Handy–Bessis bounds for the well 2x⁶ − x⁵ + 4x⁴ + 0.5x² − 5x

A particle on the whole line has H = ½p² + V, with V = 2x⁶ − x⁵ + 4x⁴ + 0.5x² − 5x and ħ = m = 1. Bound the lowest level, E₀.

Bounds, including derived ones, are rounded outwards (lower ones down, upper ones up). Widths come from the printed numbers.

The lowest state has no node, so μₜ = ∫xᵗψ dx are the moments of a positive measure. For a test function h, (H − E)h = R with
  R = −0.5h″ + (2x⁶ − x⁵ + 4x⁴ + 0.5x² − 5x − E)h.
At E = E₀, ∫Rψ dx = 0. Taking h = xᵗ gives
  2μₜ₊₆ − μₜ₊₅ + 4μₜ₊₄ + 0.5μₜ₊₂ − 5μₜ₊₁ − Eμₜ − 0.5t(t − 1)μₜ₋₂ = 0
With μ₀ = 1, in terms of E, μ₁, μ₂, μ₃, μ₄ and μ₅,
  μ₆ = 0.5E + 2.5μ₁ − 0.25μ₂ − 2μ₄ + 0.5μ₅
  μ₇ = 0.25E + 1.25μ₁ + 0.5Eμ₁ + 2.375μ₂ − 0.25μ₃ − μ₄ − 1.75μ₅
  μ₈ = (8 − 14E − 70μ₁ + 4Eμ₁ + 27μ₂ + 8Eμ₂ + 38μ₃ + 52μ₄ − 30μ₅)/16
  μ₉ = (8 − 30E − 102μ₁ − 28Eμ₁ − 125μ₂ + 8Eμ₂ + 54μ₃ + 16Eμ₃ + 196μ₄ + 74μ₅)/32

Their Hankel matrix must be positive. For instance,
  μ₄μ₆ − μ₅² = 0.5Eμ₄ + 2.5μ₁μ₄ − 0.25μ₂μ₄ − 2μ₄² + 0.5μ₄μ₅ − μ₅² ≥ 0
Where that fails, some h has R > 0, which the integral above forbids at E₀. At E = −1.4,
  h = x⁴ − 2x³ + 0.5x + 1.3
  h″ = 12x² − 12x
  R = 2x¹⁰ − 5x⁹ + 6x⁸ − 7x⁷ + 2.6x⁶ − 5.3x⁵ + 16.6x⁴ − 2.55x³ − 7.85x² + 0.2x + 1.82
R is positive, with minimum 0.25 at x ≈ 0.662. As h > 0 too, the local energy E + R/h exceeds E, and E₀ > −1.4 (Barta).
At E = 1.6,
  h = x⁶ − 3x⁵ − x⁴ + 6x³ + 3x² − 4.7x − 2
  h″ = 30x⁴ − 60x³ − 12x² + 36x + 6
  R = 2x¹² − 7x¹¹ + 5x¹⁰ + x⁹ − 3.5x⁸ + 5.1x⁷ + 25.6x⁶ − 4x⁵ − 49.9x⁴ + 3.05x³ + 23.7x² − 0.48x + 0.2
R is positive, with minimum 0.20 at x ≈ 0.0101. Here h changes sign at x ≈ −0.403 and 1.11. Kept only where h < 0, so that hR < 0, the test function is a trial state of energy below E, so E₀ < 1.6.
The table has the best bounds found as more moments are used, each with an exactly checked h. Diagonalization guides the search for E. The interval's width is relative to the first excitation energy, E₁ − E₀ ≈ 4.03.

moments up to | matrix size | E₀ | width | seconds
x⁶ | 4 | ≥ −2.4 | — | 0.02
x⁸ | 5 | ≥ −2.4 | — | 0.03
x¹⁰ | 6 | ≥ −1.1 | — | 0.03
x¹² | 7 | [−0.6, 1.2] | 0.45 | 0.04
x¹⁴ | 8 | [−0.37, 0.22] | 0.15 | 0.06
x¹⁶ | 9 | [−0.05, 0.20] | 0.062 | 0.07
x²⁰ | 11 | [−0.004, 0.024] | 0.0069 | 0.1
x²⁴ | 13 | [0.0113, 0.0146] | 8.2×10⁻⁴ | 0.1
x²⁸ | 15 | [0.01339, 0.01377] | 9.4×10⁻⁵ | 0.2
x³² | 17 | [0.013468, 0.013511] | 1.1×10⁻⁵ | 0.3
x⁴⁰ | 21 | [0.01348955, 0.01349010] | 1.4×10⁻⁷ | 0.5

Any positive factor may multiply both the measure and the test function, which changes the recursion. With moments up to x¹⁶, and factors scaled to the diagonalized state's size:

factor | E₀ | width
exp(−0.3x²) | [−0.05, 0.11] | 0.040
exp(−x²) | [−0.036, 0.029] | 0.016
exp(−2x²) | [0.006, 0.044] | 0.0094
exp(−0.3x⁴) | [0.006, 0.039] | 0.0082
exp(−0.7x⁴) | ≤ 0.7 | —
exp(−2x⁴) | ≤ 0.14 | —

With the factor exp(−0.3x⁴),
  R = −0.5h″ + 1.2x³h′ + (1.28x⁶ − x⁵ + 4x⁴ + 2.3x² − 5x − E)h
  1.28μₜ₊₆ − μₜ₊₅ + 4μₜ₊₄ + 0.1(12t + 23)μₜ₊₂ − 5μₜ₊₁ − Eμₜ − 0.5t(t − 1)μₜ₋₂ = 0
At E = −0.8,
  h = x⁴ − 2x³ − x² + 2x + 2
  h′ = 4x³ − 6x² − 2x + 2
  h″ = 12x² − 12x − 2
  R = 1.28x¹⁰ − 3.56x⁹ + 4.72x⁸ − 4.44x⁷ + 3.66x⁶ − 10.8x⁵ + 14.1x⁴ + 10.4x³ − 12.2x² − 2.4x + 2.6
R is positive, with minimum 0.098 at x ≈ 0.592. Also h > 0, so E₀ > −0.8.
At E = 0.08,
  h = x⁸ + x⁷ − 5x⁶ − 7x⁵ + 8.3x⁴ + 17x³ + 0.6x² − 16.17x − 9.6
  h′ = 8x⁷ + 7x⁶ − 30x⁵ − 35x⁴ + 33.2x³ + 51x² + 1.2x − 16.17
  h″ = 56x⁶ + 42x⁵ − 150x⁴ − 140x³ + 99.6x² + 102x + 1.2
  R = 1.28x¹⁴ + 0.28x¹³ − 3.4x¹² + 0.04x¹¹ + 9.524x¹⁰ − 8.84x⁹ − 35.612x⁸ + 13.5224x⁷ + 72.612x⁶ − 16.72x⁵ − 46.244x⁴ + 9.045x³ + 8.922x² − 1.7064x + 0.168
R is positive, with minimum 0.015 at x ≈ 0.696. Here h changes sign at x ≈ −0.915 and 1.52, so E₀ < 0.08.

moments up to | E₀ with this factor | width | seconds
x⁶ | ≥ −1.8 | — | 0.02
x⁸ | [−1.7, 6.3] | 2.0 | 0.04
x¹⁰ | [−0.6, 2.1] | 0.67 | 0.04
x¹² | [−0.20, 0.41] | 0.15 | 0.04
x¹⁴ | [−0.09, 0.058] | 0.037 | 0.05
x¹⁶ | [0.006, 0.039] | 0.0082 | 0.07
x²⁰ | [0.01323, 0.0145] | 3.2×10⁻⁴ | 0.1
x²⁴ | [0.013471, 0.01355] | 2.0×10⁻⁵ | 0.2
x²⁸ | [0.0134888, 0.0134935] | 1.2×10⁻⁶ | 0.2
x³² | [0.01348966, 0.01348992] | 6.5×10⁻⁸ | 0.3

Perturbation theory about the oscillator 8x², whose lowest state is exp(−2x²), multiplies that state by 1 + h₁ + h₂ + …, with
  h₁ = (4920x + 2655x² + 160x³ − 1260x⁴ + 192x⁵ − 320x⁶)/3840
Its partial sums, of the terms as rounded, compare with the best bounds on E₀ as follows.

order | energy term | sum | (sum − nearer bound)/(E₁ − E₀)
0 and 1 | 335/256 ≈ 1.3086 | 1.3086 | 0.32
2 | ≈ −0.9178 | 0.3908 | 0.094
3 | ≈ −0.3234 | 0.0674 | 0.013
4 | ≈ −0.2344 | −0.1670 | −0.045
5 | ≈ 0.3415 | 0.1745 | 0.040
6 | ≈ −1.2186 | −1.0441 | −0.26

Let E* be the lowest level for V = 2x⁶ − 0.5x⁵ + 4x⁴ + 0.5x² − 5x. With test functions exp(−0.3x⁴) h,
  R = −0.5h″ + 1.2x³h′ + (1.28x⁶ − 0.5x⁵ + 4x⁴ + 2.3x² − 5x − E)h
  1.28μₜ₊₆ − 0.5μₜ₊₅ + 4μₜ₊₄ + 0.1(12t + 23)μₜ₊₂ − 5μₜ₊₁ − Eμₜ − 0.5t(t − 1)μₜ₋₂ = 0
  μ₆ = (50E + 250μ₁ − 115μ₂ − 200μ₄ + 25μ₅)/64
  μ₇ = (1250E + 6250μ₁ + 3200Eμ₁ + 13125μ₂ − 11200μ₃ − 5000μ₄ − 12175μ₅)/4096
At E = −0.8,
  h = x⁴ − 2x³ − x² + 2x + 2
  h′ = 4x³ − 6x² − 2x + 2
  h″ = 12x² − 12x − 2
  R = 1.28x¹⁰ − 3.06x⁹ + 3.72x⁸ − 4.94x⁷ + 4.66x⁶ − 9.8x⁵ + 14.1x⁴ + 10.4x³ − 12.2x² − 2.4x + 2.6
R is positive, with minimum 0.18 at x ≈ 0.571. Also h > 0, so E* > −0.8.
At E = 0.7,
  h = x⁶ − 4x⁵ + 10x³ + 3x² − 9x − 4.7
  h′ = 6x⁵ − 20x⁴ + 30x² + 6x − 9
  h″ = 30x⁴ − 80x³ + 60x + 6
  R = 1.28x¹² − 5.62x¹¹ + 6x¹⁰ − 3.2x⁹ + 8.34x⁸ − 11.22x⁷ + 29.784x⁶ + 28.15x⁵ − 69.7x⁴ − 13.5x³ + 32.09x² − 0.2x + 0.29
R is positive, with minimum 0.29 at x ≈ 0.00312. Here h changes sign at x ≈ −0.605 and 1.26, so E* < 0.7.
Moments up to x³² put E* in [0.09114980, 0.09114999], and E* − E₀ in [0.07765988, 0.07766033].